Weighted Anderson clusters for a spin-(½, 1, ½) Heisenberg strip with three sites and two octagons per cell

Each cell n ∈ ℤ has spins aₙ, bₙ and cₙ of lengths ½, 1 and ½ (ħ = 1), and

H = Σₙ [aₙ·bₙ + bₙ·cₙ₊₁ + aₙ·cₙ + cₙ·aₙ₊₂].

Bound the ground-state energy per cell, e, by sharing each coupling among its copies in a finite cluster, equally and then optimally.

Gaps and percentage ranges come from the printed, rounded bounds, and the ranges are rounded outwards (lower ends down, upper ends up).

If the translates of K add up to H, then e is at least K's lowest level. All bounds are verified and rounded outwards. On the consecutive sites b₁, c₁, a₂, b₂, c₂, a₃ (written b₁…a₃), equal shares give

K = a₂·b₂ + b₁·c₂ + a₂·c₂ + c₁·a₃.

The sectors of K begin at −(3 + 2√2)/2 ≈ −2.9142 for total spin 0 (6 multiplets), −2.813 for 1 (13), −1.813 for 2 (11), −0.781 for 3 (5) and 1.5 for 4 (1). So e ≥ −2.915.

On c₁…c₃, equal shares give

K = (1/2) (a₂·b₂ + a₃·b₃ + a₂·c₂ + a₃·c₃) + b₂·c₃ + c₁·a₃.

The sectors of K begin at −2.5331 for total spin ½ (19 multiplets), −2.499 for 3/2 (24), −1.707 for 5/2 (16), −0.395 for 7/2 (6) and 1.5 for 9/2 (1). So e ≥ −2.534.

The lowest multiplet has ⟨a₂·b₂⟩ = −0.77 and ⟨a₃·b₃⟩ = −0.57; ⟨a₂·c₂⟩ = −0.44 and ⟨a₃·c₃⟩ = −0.14. To first order, moving part of a positive coupling to a copy with a higher mean raises the level. Optimizing and rounding gives

K = 0.1 a₂·b₂ + 0.9 a₃·b₃ + b₂·c₃ + a₃·c₃ + c₁·a₃.

The sectors of K begin at −2.379 for total spin ½, −2.379 for 3/2, −2.184 for 5/2, −1.036 for 7/2 and 1.5 for 9/2. So e ≥ −2.379. These shares leave c₂ out altogether.

Matrix-product states of bond dimension χ give e ≤ −1.805 (χ = 2), −2.099 (χ = 4), −2.149 (χ = 8), −2.173 (χ = 16), −2.183 (χ = 32) and −2.185 (χ = 48). For 8 of the 15 clusters tried, picked by their results, the table has the lower bound with equal shares, that level's total spin, and the bound with optimized shares. A gap is the distance to −2.185 as a fraction of |e| ≈ 2.185.

cluster | spins | states | equal shares | total spin | gap | optimized | gap | time
b₁…a₃ | 6 | 144 | −2.915 | 0 | 33% | −2.915 | 33% | 0.02 s
c₁…c₃ | 7 | 288 | −2.534 | ½ | 16% | −2.379 | 8.9% | 0.06 s
b₁…c₃ | 8 | 864 | −2.475 | 3/2 | 13% | −2.377 | 8.8% | 0.1 s
a₁…c₃ | 9 | 1728 | −2.542 | 1 | 16% | −2.377 | 8.8% | 0.2 s
b₁…a₄ | 9 | 1728 | −2.344 | 2 | 7.3% | −2.308 | 5.6% | 0.1 s
c₁…b₄ | 9 | 1728 | −2.477 | 0 | 13% | −2.379 | 8.9% | 0.2 s
a₁…a₄ | 10 | 3456 | −2.373 | 3/2 | 8.6% | −2.295 | 5.0% | 0.4 s
c₁…a₅ | 11 | 6912 | −2.337 | 1 | 7.0% | −2.279 | 4.3% | 0.7 s

So −2.279 ≤ e ≤ −2.185. The lower bound comes from the row c₁…a₅, by a separate certificate that is not printed. Optimized, b₁…a₄ already beats the −2.337 of eleven spins with equal shares. On b₁…a₄ optimizing gains 0.036. With the rest kept equal, reweighting aₙ·bₙ alone recovers 38% of the unrounded gain; bₙ·cₙ₊₁ alone, 38%; aₙ·cₙ alone, under 0.1%; cₙ·aₙ₊₂ alone, under 0.1% (separate gains need not add up).

On c₁…a₅, the rounded shares below, listed from left to right, prove e ≥ −2.280. This cluster's −2.279 in the table above uses the shares before rounding. At the optimum, some state of the lowest level gives all copies of a term one mean. The means are uncertified.

term | copies' means at equal shares | new shares | common mean at the optimum | trial state
aₙ·bₙ | −0.83, −0.75, −0.85 | 0.15, 0.67, 0.18 | −0.868 | −0.890
bₙ·cₙ₊₁ | −0.87, −0.96 | 0.8, 0.2 | −0.874 | −0.889
aₙ·cₙ | −0.37, −0.19, −0.19 | 0.06, 0.75, 0.19 | −0.232 | −0.210
cₙ·aₙ₊₂ | −0.43, −0.34, −0.32 | 0.39, 0.12, 0.49 | −0.306 | −0.197

The classical energy is −1.5, so fluctuations deepen it by 45.6 to 52.0%. Linear spin-wave theory gives −2.0857, above [−2.279, −2.185].

With coupling J on cₙ·aₙ₊₂, the cluster c₁…c₃ has these rounded best shares. The upper bounds use χ ≤ 16.

J | equal-share bound | shares of aₙ·bₙ | aₙ·cₙ | e ≥ | e ≤
0.25 | −2.192 | 0.25, 0.75 | 0, 1 | −2.146 | −2.094
0.5 | −2.277 | 0.25, 0.75 | 0, 1 | −2.207 | −2.110
1.5 | −2.852 | 0, 1 | 0, 1 | −2.638 | −2.295
2 | −3.196 | 0, 1 | 0, 1 | −2.912 | −2.471